Ground-state bootstrap of coupled anharmonic modes

On the whole of ℝ², with ħ = 1, H = ½(p_x² + p_y²) + V and
  V = −x² + 0.25x⁴ + 2y² + 0.5y⁴ + 0.5x²y².
Bound the ground energy E₀ on both sides.

Bounds, including derived ones, are rounded outwards (lower ones down, upper ones up). Widths, growth factors and percentages come from the printed numbers, and keep two significant digits.

The ground state is invariant under y → −y and x → −x. The partial derivatives of V are
  V_x = x³ + xy² − 2x
  V_y = x²y + 2y³ + 4y
Stationarity, ⟨[H, O]⟩ = 0, gives
  O = xp_x: ⟨p_x²⟩ = ⟨x⁴⟩ + ⟨x²y²⟩ − 2⟨x²⟩
  O = yp_y: ⟨p_y²⟩ = ⟨x²y²⟩ + 2⟨y⁴⟩ + 4⟨y²⟩
So E₀ = ⟨ε⟩, with ε = 0.75x⁴ + 1.5x²y² + 1.5y⁴ − 2x² + 4y².

Every state has ⟨O†O⟩ ≥ 0, and the ground state also has ⟨O†[H, O]⟩ ≥ 0, as O cannot lower its energy. For O = ∂_x + W, with a polynomial W, these are ⟨P⟩ ≥ 0 and ⟨N⟩ ≥ 0, where
  P = xV_x + W² − W_x, N = ½V_xx − 2WV_x + 0.5|∇W|², and likewise in the other variables.

From below:
  O = ∂_x + 0.3x: P₁ = x⁴ + x²y² − 1.91x² − 0.3
  O = ∂_y + 2.5y: P₂ = x²y² + 2y⁴ + 10.25y² − 2.5
  ε − 0.5P₁ − 0.5P₂ = 0.25x⁴ + 0.5x²y² + 0.5y⁴ − 1.045x² − 1.125y² + 1.4
This equals 0.28 + vᵀGv, where the positive pivots of G's Gaussian elimination show that it is a sum of squares:
  v = (y², x², 1), G = [0.5, 0.25, −0.5625; 0.25, 0.25, −0.5225; −0.5625, −0.5225, 1.12], pivots ≈ 0.50, 0.13, 0.022
Hence E₀ ≥ 0.28.

From above:
  O = ∂_x + 1.3x: N₃ = −2.6x⁴ − 2.6x²y² + 6.7x² + 0.5y² − 0.155
  O = ∂_y + 2.6y: N₄ = −5.2x²y² − 10.4y⁴ + 0.5x² − 17.8y² + 5.38
  −ε − 0.3N₃ − 0.2N₄ = 0.03x⁴ + 0.32x²y² + 0.58y⁴ − 0.11x² − 0.59y² − 1.0295
This equals −1.19 + 0.1x²y² + vᵀGv:
  v = (y², x², 1), G = [0.58, 0.11, −0.295; 0.11, 0.03, −0.055; −0.295, −0.055, 0.1605], pivots ≈ 0.58, 0.0091, 0.010
Hence E₀ ≤ 1.19.

From below:
  O = ∂_x − 0.552x + 0.374x³ + 0.234xy²: P₅ = 0.139876x⁶ + 0.175032x⁴y² + 0.054756x²y⁴ + 0.587104x⁴ + 0.741664x²y² − 2.817296x² − 0.234y² + 0.552
  O = ∂_x − 0.552x + 0.378x³ + 0.133xy²: N₆ = −0.756x⁶ − 1.022x⁴y² − 0.266x²y⁴ + 3.258978x⁴ + 1.8222x²y² + 0.0088445y⁴ − 1.333968x² + 0.426584y² − 0.847648
  O = ∂_y + 2.12y + 0.177x²y + 0.296y³: P₇ = 0.031329x⁴y² + 0.104784x²y⁴ + 0.087616y⁶ + 1.75048x²y² + 3.25504y⁴ − 0.177x² + 7.6064y² − 2.12
  O = ∂_y + 2.15y + 0.148x²y + 0.336y³: N₈ = −0.296x⁴y² − 1.264x²y⁴ − 1.344y⁶ + 0.010952x⁴ − 5.291008x²y² − 10.779968y⁴ + 0.8182x² − 12.0328y² + 4.31125
  ε − 0.63P₅ − 0.117N₆ − 0.612P₇ − 0.0467N₈ = 0.00033012x⁶ + 0.003953692x⁴y² − 0.008473288x²y⁴ + 0.009143808y⁶ − 0.0016874044x⁴ − 0.0046494064x²y² + 0.0103052191y⁴ + 0.001084796x² + 0.004324632y² + 0.847519441
This equals 0.843 + Σ vᵀGv:
  v = (x², 1), G = [0.0003725956, −0.001082602; −0.001082602, 0.004519441], pivots ≈ 3.7×10⁻⁴, 0.0014
  v = (x³, x), G = [0.00033012, −0.00103; −0.00103, 0.00325], pivots ≈ 3.3×10⁻⁴, 3.6×10⁻⁵
  v = (y³, x²y, y), G = [0.009143808, −0.004236644, 0.00515260955; −0.004236644, 0.003953692, −0.0023247032; 0.00515260955, −0.0023247032, 0.004324632], pivots ≈ 0.0091, 0.0020, 0.0014
Hence E₀ ≥ 0.843.

Give weight 1 to x and y and weight 2 to each momentum. Both conditions, for all O up to a total weight, and stationarity, for products of two such O, form a semidefinite program in the moments. Its least and greatest ⟨H⟩ bound E₀, and its duals are checked exactly. The width between the bounds is relative to the zero-point energy, E₀ − min V ≈ 1.89.

constraints | free moments | lower | upper | width | seconds
⟨V⟩ with position moments only | 5 | −1.0001 | none | — | 0.02
weight 2, without ⟨O†[H, O]⟩ ≥ 0 | 5 | 0.30 | none | — | 0.02
weight 2 (8 operators) | 5 | 0.30 | 1.16 | 0.46 | 0.04
weight 3 (16 operators) | 10 | 0.860 | 1.06 | 0.11 | 0.05
weight 4 (30 operators) | 16 | 0.89387 | 0.965 | 0.038 | 0.09
weight 5 (50 operators) | 25 | 0.8943135 | 0.8954 | 5.7×10⁻⁴ | 0.2
weight 6 (80 operators) | 35 | 0.89432076 | 0.8943229 | 1.1×10⁻⁶ | 0.7
weight 7 (120 operators) | 49 | 0.89432092 | 0.89432095 | 1.6×10⁻⁸ | 2

Trial states give E₀ ≤ 0.8975 (Hartree product) and E₀ ≤ 0.89432094 (44 oscillator states a variable). The bootstrap's upper bound passes the first at weight 5.

With constraints left out at weight 5, each bound's distance from the opposite end of the best interval, [0.89432092, 0.89432094], grows by the factor in brackets:

restriction | lower | upper
no product of two momenta | 0.89368 (×86) | 0.964 (×65)
no O above weight 2 mixes variables | 0.8916 (×370) | 0.931 (×34)
⟨O†[H, O]⟩ ≥ 0 only to weight 4, stationarity kept | 0.89387 (×61) | 0.965 (×65)
no O of weight 5 acts on x | 0.89388 (×59) | 0.961 (×62)
no O of weight 5 acts on y | 0.89421 (×15) | 0.9041 (×9.1)

The same constraints bound other means. The further columns are uncertified.

mean of | certified at weight 5 | a loose optimum at weight 2, without ⟨O†[H, O]⟩ ≥ 0 | Hartree product state
x² | [1.0571, 1.0582] | 1.87 | 1.05
y² | [0.20161, 0.20164] | 0.20 | 0.20
x²y² | [0.20105, 0.20124] | 0.37 | 0.21
x⁴ | [2.2961, 2.3000] | 3.50 | 2.28
p_x² | [0.3828, 0.3848] | 0.13 | 0.38

The covariance of x² and y² is in [−0.01233, −0.01188], so they are anticorrelated. O = x − 0.08x³ − 0.01xy² has zero mean, ⟨O[H, O]⟩ ≤ 0.311 and ⟨O²⟩ ≥ 0.7297, so E₁ − E₀ ≤ 0.427 (diagonalization gives 0.417). A Gaussian with variances 0.75 and 0.2 gives E₀ ≤ 0.999, above the best upper bound by 5.5% of the zero-point energy.